The saturation field of the spin-½ Heisenberg ladder with second-neighbour leg bonds

Each cell n ∈ ℤ has spins aₙ and bₙ of length ½ (ħ = 1), and

H = H₀ − h Sᶻ_total, with H₀ = Σₙ [aₙ·aₙ₊₁ + bₙ·bₙ₊₁ + 2 (aₙ·bₙ + aₙ·aₙ₊₂ + bₙ·bₙ₊₂)].

Bracket h_sat, the least h at which the polarized state is a ground state.

Upper bounds are rounded up.

The polarized state has ⟨H₀⟩ = 2 × 1/4 + 3 × 2 × 1/4 = 2 per cell. A magnon (one spin lowered by a step) of momentum k costs an eigenvalue of h + T, where the Hermitian matrix T has

T_aa = −4 + cos k + 2 cos 2k, T_bb = −4 + cos k + 2 cos 2k, T_ab = 1.

With u = cos k, det(h + T) = (h + 4u² + u − 7)(h + 4u² + u − 5). This is h(h − 2) at k = 0 and (h − 4)(h − 2) at k = π. Over all k, the largest root in h occurs at cos k = −1/8. Below it a magnon lowers the energy, so h_sat ≥ h₁ = 7.0625, where det(h + T) = 16(u + 0.125)²(u² + 0.25u + 33/64).

For each spin let ν = ½ − Sᶻ and β = S⁺. Then, summing the quadratic form over sites, H = const + β†(h + T)β + V, with

V = Σₙ [ν(aₙ)ν(aₙ₊₁) + ν(bₙ)ν(bₙ₊₁) + 2 [ν(aₙ)ν(bₙ) + ν(aₙ)ν(aₙ₊₂) + ν(bₙ)ν(bₙ₊₂)]].

Every part is nonnegative at h₁, so h_sat = h₁ exactly.

For comparison, H is the sum of the translates of

K = (1/2) (a₂·a₃ + a₃·a₄ + b₁·b₂ + b₂·b₃) + a₂·b₂ + a₃·b₃ + 2 (a₂·a₄ + b₁·b₃) − h[(1/3) (aᶻ₂ + aᶻ₃ + aᶻ₄ + bᶻ₁ + bᶻ₂ + bᶻ₃)],

whose polarized state lies below all its states with 1, 2, 3 and 4 magnons beyond h ≈ 7.9843, 7.825, 5.311 and 3.912 respectively (no larger number needs more than the highest of these), so h_sat ≤ 7.985. Adding to K the best terms that cancel between translates gives 7.06251.

With coupling g on aₙ·bₙ + aₙ·aₙ₊₂ + bₙ·bₙ₊₂, the cluster a₁…b₄ confirms each h₁ as h_sat to 0.00001:

g | h₁ | reached at
−2 | 2 | k = π
0.5 | 2.75 | cos k = −1/2
1 | 4.125 | cos k = −1/4
3 | 241/24 ≈ 10.0417 | cos k = −1/12
4 | 13.03125 | cos k = −1/16
6 | 913/48 ≈ 19.0208 | cos k = −1/24